Confining the equilibrium size of ¹Σg⁺ in two electrons on two charges 3/2

Two electrons move in the continuum around fixed point charges: X(1) and X(2) are a distance R apart. In atomic units Ĥ = h₁ + h₂ + 1/r₁₂ + C/R, with h = −∇²/2 − (3/2)/r_X(1) − (3/2)/r_X(2). Here C/R is the centres' exact repulsion, so C is 2.25. The point group is D∞h, of whose rotations about the z axis only multiples of 45° are used to sort the states. E(R) is the lowest level in ¹Σg⁺ (totally symmetric). Where is its minimum?

Bounds are rounded outwards (lower ones down, upper ones up), and each chord's constant term comes from its rounded slope. Gaps and percentages come from the printed numbers, and the gaps are rounded up.

At each size, h is replaced by certified lower bounds on its levels, and 1/r₁₂ by the smaller (Q r₁₂ Q)⁻¹ on a set Q of orbital pairs. That is Bazley's lower bound on E, and it also gives a ρ below the next level. A normalized ψ of K correlated Gaussians gives the upper bound λ, with residual r = (Ĥ − λ)ψ. For a shift c that makes Ĥ + c positive, (Ĥ − E)(Ĥ − ρ)/(Ĥ + c) ≥ 0. This weighted form of Temple's inequality puts E within the gap μ(ρ + c)/(ρ − λ) of λ, for a certified μ ≥ ⟨r|(Ĥ + c)⁻¹|r⟩, rounded up far enough to cover the rounding of λ. An uncertified scan with a small basis locates the well and guides the choice of sizes. At R = 1.27, where ρ = −1.191 and c = 6.829:

K | λ | weighted gap
8 | −2.3789 | 0.00969·5.638/1.1879 ≤ 0.0460
16 | −2.38247 | 0.00140·5.638/1.19147 ≤ 0.00663
32 | −2.382977 | 0.000143·5.638/1.191977 ≤ 0.000677
64 | −2.3830301 | 8.59×10⁻⁶·5.638/1.1920301 ≤ 0.0000407
128 | −2.38303310 | 6.27×10⁻⁷·5.638/1.19203310 ≤ 0.00000297

The well's lowest upper bound is U = −2.38303310, at R = 1.27. Other sizes, each with its own c, can do with fewer Gaussians where they lie well above that:

R | Bazley | ρ | K | λ | weighted gap | best lower bound L | seconds
0.6 | −1.7936 | −0.114 | 8 | −1.7356 | 0.00855·7.736/1.6216 ≤ 0.0408 | −1.7764 | 4.4
1 | −2.3859 | −1.009 | 32 | −2.336335 | 0.000110·6.141/1.327335 ≤ 0.000509 | −2.336844 | 5.1
1.17 | −2.4259 | −1.141 | 64 | −2.3783817 | 7.20×10⁻⁶·5.736/1.2373817 ≤ 0.0000334 | −2.3784151 | 7.9
1.233 | −2.4274 | −1.175 | 64 | −2.3825370 | 7.34×10⁻⁶·5.601/1.2075370 ≤ 0.0000341 | −2.3825711 | 8.0
1.254 | −2.4269 | −1.184 | 128 | −2.38297639 | 5.86×10⁻⁷·5.622/1.19897639 ≤ 0.00000275 | −2.38297914 | 15
1.2605 | −2.4269 | −1.187 | 128 | −2.38302712 | 6.53×10⁻⁷·5.628/1.19602712 ≤ 0.00000308 | −2.38303020 | 15
1.27 | −2.4263 | −1.191 | 128 | −2.38303310 | 6.27×10⁻⁷·5.638/1.19203310 ≤ 0.00000297 | −2.38303607 | 18
1.2715 | −2.4264 | −1.192 | 128 | −2.38302680 | 7.12×10⁻⁷·5.639/1.19102680 ≤ 0.00000338 | −2.38303018 | 14
1.278 | −2.4260 | −1.195 | 128 | −2.38297743 | 5.73×10⁻⁷·5.445/1.18797743 ≤ 0.00000263 | −2.38298006 | 16
1.3 | −2.4246 | −1.204 | 64 | −2.3825505 | 8.49×10⁻⁶·5.466/1.1785505 ≤ 0.0000394 | −2.3825899 | 6.6
1.36 | −2.4191 | −1.224 | 64 | −2.3796160 | 7.43×10⁻⁶·5.522/1.1556160 ≤ 0.0000356 | −2.3796516 | 7.7
1.55 | −2.3922 | −1.271 | 32 | −2.358579 | 0.000160·5.278/1.087579 ≤ 0.000777 | −2.359356 | 6.0
2.1 | −2.2923 | −1.460 | 16 | −2.2711 | 0.00197·4.869/0.8111 ≤ 0.0119 | −2.2830 | 4.4
3.3 | −2.1931 | −1.705 | 8 | −2.1863 | 0.00702·4.614/0.4813 ≤ 0.0673 | −2.1931 | 3.4
3.5 | −2.1913 | −1.707 | 32 | −2.188703 | 6.83×10⁻⁵·4.651/0.481703 ≤ 0.000660 | −2.189363 | 3.8
3.8 | −2.1912 | −1.704 | 8 | −2.1879 | 0.00384·4.704/0.4839 ≤ 0.0374 | −2.1912 | 2.7
5.5 | −2.2072 | −1.655 | 8 | −2.2042 | 0.00156·4.936/0.5492 ≤ 0.0141 | −2.2072 | 4.1

Scaling lengths by R turns R²Ĥ into a kinetic energy plus R times a fixed potential, so R²E is concave and lies above its chords. Between sizes a and b, R²(E − U) is therefore at least its own chord less |U|(R − a)(b − R). Give each size with L > U the reach w = R√((L − U)/|U|), rounded down. By Cauchy–Schwarz, E stays above U between two sizes whose reaches add up to more than the step between them:

R | L − U | w | w + next w, against the step
0.6 | 0.60663310 | 0.302 | 0.441 > 0.4
1 | 0.04618910 | 0.139 | 0.1905 > 0.17
1.17 | 0.00461800 | 0.0515 | 0.0686 > 0.063
1.233 | 0.00046200 | 0.0171 | 0.02306 > 0.021
1.254 | 0.00005396 | 0.00596 | 0.00735 > 0.0065
1.2605 | 0.00000290 | 0.00139 | —
1.27 | −0.00000297 | no reach | —
1.2715 | 0.00000292 | 0.0014 | 0.00742 > 0.0065
1.278 | 0.00005304 | 0.00602 | 0.02372 > 0.022
1.3 | 0.00044320 | 0.0177 | 0.0689 > 0.06
1.36 | 0.00338150 | 0.0512 | 0.2052 > 0.19
1.55 | 0.02367710 | 0.154 | 0.584 > 0.55
2.1 | 0.10003310 | 0.43 | 1.361 > 1.2
3.3 | 0.18993310 | 0.931 | 1.928 > 0.2
3.5 | 0.19367010 | 0.997 | 2.067 > 0.3
3.8 | 0.19183310 | 1.07 | 2.56 > 1.7
5.5 | 0.17583310 | 1.49 | —

For small R, uniting the centres and dropping the electrons' repulsion (1s², charge 3) gives E ≥ −9 + 2.25/R, which is at least −1.50 up to R = 0.3. Its reach there is 0.182, and 0.484 > 0.3 joins it to R = 0.6. Over R ≤ 5.5, then, E is lowest between R = 1.2605 and 1.2715 (±0.43%), which proves a local minimum. The chords there, rounded down to R²E ≥ 3.81609437 − 6.03125453R and 3.84007624 − 6.05013789R, keep E above −2.3830669 and −2.3830361, so that minimum is in [−2.3830669, −2.38303310]. E is at least −2.189363 at R = 3.5 and down to −2.2042 or less at 5.5, so a barrier separates the well from the latter size. Scaling a trial function of kinetic energy T from its own size a gives E(R) ≤ T(a/R)² + (λ − T)(a/R). That is weakest between R = 2.1 and 3.3, where T = 1.9678 and 2.1619, and keeps E below −2.096 all the way. So the barrier is between 0.19367010 and 0.2870669 high. The minimum is between 0.13303310 and 0.1330669 below separated centres with one 1s electron on a charge 3/2 and one 1s electron on another charge 3/2 (−9/8 − 9/8 = −2.25), a depth known to ±0.013%. Bazley's bounds alone first exceed U at R = 0.6 and 2.1, going outwards.